Anticommutation bounds for the Kitaev model in a field on a pair of 5-rings joined by one bond

With Pauli matrices X, Y, Z on 10 sites, H is the sum of
3XᵢXⱼ on i–j = 1–6, 4–5, 7–8
2YᵢYⱼ on i–j = 1–2, 3–4, 6–7, 9–10
ZᵢZⱼ on i–j = 1–5, 2–3, 6–10, 8–9
−2Zᵢ on every site
Bound its lowest eigenvalue E₀.

Bounds, including those on the stars' eigenvalues, are rounded outwards (lower ones down, upper ones up). Percentages come from the printed bounds.

The 21 terms alone give E₀ ≥ −3×3 − 14×2 − 4×1 = −41. If strings P anticommute in pairs, (Σ cP)² = Σ c². Split H into such groups, and add up their minima:
  3X₁X₆ + 2Y₁Y₂ − 2Z₁ ≥ −√17
  3X₄X₅ + 2Y₃Y₄ − 2Z₄ ≥ −√17
  3X₇X₈ + 2Y₆Y₇ − 2Z₇ ≥ −√17
  2Y₉Y₁₀ − 2Z₉ ≥ −√8
  the 10 terms left, one by one, ≥ −16
So E₀ ≥ −3×√17 − √8 − 4×1 − 6×2 ≥ −31.198.

Halving some terms between two groups does better:
  1.5X₁X₆ + Y₁Y₂ − 2Z₁ ≥ −√7.25
  1.5X₁X₆ + Y₆Y₇ − 2Z₆ ≥ −√7.25
  1.5X₄X₅ + Y₃Y₄ − 2Z₄ ≥ −√7.25
  1.5X₄X₅ − 2Z₅ ≥ −2.5
  1.5X₇X₈ + Y₆Y₇ − 2Z₇ ≥ −√7.25
  1.5X₇X₈ − 2Z₈ ≥ −2.5
  Y₁Y₂ − 2Z₂ ≥ −√5
  Y₃Y₄ − 2Z₃ ≥ −√5
  Y₉Y₁₀ − 2Z₉ ≥ −√5
  Y₉Y₁₀ − 2Z₁₀ ≥ −√5
  the 4 terms left, one by one, ≥ −4
So E₀ ≥ −4×√7.25 − 2×2.5 − 4×√5 − 4×1 ≥ −28.715.

Or split H into stars, each with the field on a site and half of each of its bonds. Their lowest eigenvalues are at least −3.083 for {1,6}, −2.693 for {2,3,4,7,9,10} and −2.916 for {5,8}, so E₀ ≥ −28.156.

From above, take a stabilizer state with Z₂ = Z₃ = Z₄ = Z₅ = Z₇ = Z₈ = Z₉ = Z₁₀ = +1 and X₁X₆ = −1. Then Z₂Z₃ = Z₂·Z₃ = +1 (frustrated) and Z₈Z₉ = Z₈·Z₉ = +1 (frustrated). The other 10 terms average 0, as each anticommutes with one of these (X₄X₅ with Z₄, X₇X₈ with Z₇, Y₁Y₂ with Z₂, Y₃Y₄ with Z₃, Y₆Y₇ with Z₇, Y₉Y₁₀ with Z₉, Z₁Z₅ with X₁X₆, Z₆Z₁₀ with X₁X₆, …). So E₀ ≤ −3 − 8×2 + 2×1 = −17.

Diagonalization certifies −21.98513 ≤ E₀ ≤ −21.98512. Relative to that upper bound, the groups are 31% off, the stars 28% and the stabilizer state 23%. A moment bound minimizes ⟨H⟩ requiring only ⟨O†O⟩ ≥ 0, for O in the span of 1 and:
  the 30 single Paulis (83 moments after symmetry): E₀ ≥ −25.177, 15% off
  the 21 terms, knowing only which anticommute (Lovász): E₀ ≥ −28.055, 28% off
  the terms, with their true products (191 moments): E₀ ≥ −22.325, 1.5% off
  + all strings on a site or bond (710 moments, 0.3 s): E₀ ≥ −22.001, 0.072% off
  + products of touching terms (873 moments, 0.4 s): E₀ ≥ −21.9882, 0.014% off
  + products of any two terms (3682 moments, 15 s): E₀ ≥ −21.98513, <0.001% off

Uncertified means of each type of term:
term | Lovász | last relaxation | a ground state
XX | −0.498 | −0.630 | −0.630
YY | −0.369 | −0.467 | −0.467
ZZ | −0.865 | 0.552 | 0.552
Z | 0.858 | 0.740 | 0.740